Bazley's bounds for Hooke's atom

Two electrons in ℝ³ have H = ½(p₁² + p₂² + r₁² + r₂²) + V in oscillator units, with V = 0.8/r at distance r. In atomic units that is ω = 25/16. E is the lowest level with relative angular momentum 1 (a triplet) and an unexcited centre of mass.

Bounds are rounded outwards (lower ones down, upper ones up). Gaps and other percentages come from the printed numbers.

Write the state as f(r) times the free r exp(−r²/4). On f, H = 4 + K + V, and means ⟨…⟩ have the weight r⁴ exp(−r²/2). Here Krᵏ = k rᵏ − k(k + 3) rᵏ⁻², so Kr² = −10 + 2r² and Kr⁴ = −28r² + 4r⁴. ⟨Krᵏ⟩ = 0 and ⟨r⟩ = μ = (8/3)√(2/π) ≈ 2.127692 give ⟨r⁻¹⟩ = (1/4)μ, ⟨r²⟩ = 5, ⟨r³⟩ = 6μ, ⟨r⁴⟩ = 35, ⟨r⁵⟩ = 48μ, ⟨r⁶⟩ = 315, ⟨r⁷⟩ = 480μ, ⟨r⁸⟩ = 3465 and ⟨r⁹⟩ = 5760μ.

K has eigenfunctions f₀ = 1, f₁ = 1 − (1/5)r² and f₂ = 1 − (2/5)r² + (1/35)r⁴, at 0, 2 and 4, and ⟨f₁²⟩ = ⟨1 − (2/5)r² + (1/25)r⁴⟩ = 1 − 2 + 7/5 = 2/5 and ⟨f₂²⟩ = ⟨1 − (4/5)r² + (38/175)r⁴ − (4/175)r⁶ + (1/1225)r⁸⟩ = 1 − 4 + 38/5 − 36/5 + 99/35 = 8/35. If P projects on the first n, Schwarz's inequality gives Bazley's V ≥ P(PV⁻¹P)⁻¹P. K plus this smaller operator is an n × n matrix with all other levels untouched, so its levels are lower bounds. V⁻¹ = r/0.8 needs
⟨f₀|r|f₀⟩ = ⟨r⟩ = μ
⟨f₀|r|f₁⟩ = ⟨r − (1/5)r³⟩ = μ − (6/5)μ = −(1/5)μ
⟨f₁|r|f₁⟩ = ⟨r − (2/5)r³ + (1/25)r⁵⟩ = μ − (12/5)μ + (48/25)μ = (13/25)μ
⟨f₀|r|f₂⟩ = ⟨r − (2/5)r³ + (1/35)r⁵⟩ = μ − (12/5)μ + (48/35)μ = −(1/35)μ
⟨f₁|r|f₂⟩ = ⟨r − (3/5)r³ + (19/175)r⁵ − (1/175)r⁷⟩ = μ − (18/5)μ + (912/175)μ − (96/35)μ = −(23/175)μ
⟨f₂|r|f₂⟩ = ⟨r − (4/5)r³ + (38/175)r⁵ − (4/175)r⁷ + (1/1225)r⁹⟩ = μ − (24/5)μ + (1824/175)μ − (384/35)μ + (1152/245)μ = (433/1225)μ.
Normalized, V⁻¹ ≈ [[2.660, −0.8410, −0.1589], [−0.8410, 3.457, −1.156], [−0.1589, −1.156, 4.113]], which is inverted before rounding.
n = 1 gives the level 0.8/(μ) ≈ 0.376 < 2, so E − 4 ≥ 0.375.
For n = 2, inverting and adding K gives [[0.4073, 0.0991], [0.0991, 2.3133]], with lowest eigenvalue 1.3603 − √(0.953² + 0.0991²) ≈ 0.402 < 4, so E − 4 ≥ 0.402.
For n = 3, inverting and adding K gives [[0.41614, 0.11766, 0.04915], [0.11766, 2.35249, 0.10362], [0.04915, 0.10362, 4.27416]], with lowest eigenvalue 0.409 < 6, so E − 4 ≥ 0.408.

From above, ⟨1/r − (1/5)r⟩ = (1/4)μ − (1/5)μ = (1/20)μ and ⟨1/r − (2/5)r + (1/25)r³⟩ = (1/4)μ − (2/5)μ + (6/25)μ = (9/100)μ give the Ritz matrix [[0.4255, 0.1346], [0.1346, 2.3830]], with lowest eigenvalue 1.40425 − √(0.97875² + 0.1346²) ≈ 0.416. Here are the bounds on E − 4, with gaps relative to V's shift of this level, about 0.415.
n | lower | upper | gap
1 | 0.375 | 0.426 | 12%
2 | 0.402 | 0.417 | 3.6%
4 | 0.4110 | 0.4150 | 0.96%
8 | 0.4136 | 0.4147 | 0.27%
16 | 0.41438 | 0.41465 | 0.065%
32 | 0.414571 | 0.414639 | 0.016%
The last step divides the gap by 0.065/0.016 ≈ 4.1 ≈ 2^2.0, and 97% of the rest is the lower bound's, measured from the middle of the final enclosure. Even functions miss the cusp f′(0)/f(0) = 1/5. Inner projections and Rayleigh–Ritz on 6 powers of r, odd ones included (20 ms), give 0.414636744 ≤ E − 4 ≤ 0.414636757. Altogether 4.414636744 ≤ E ≤ 4.414636757.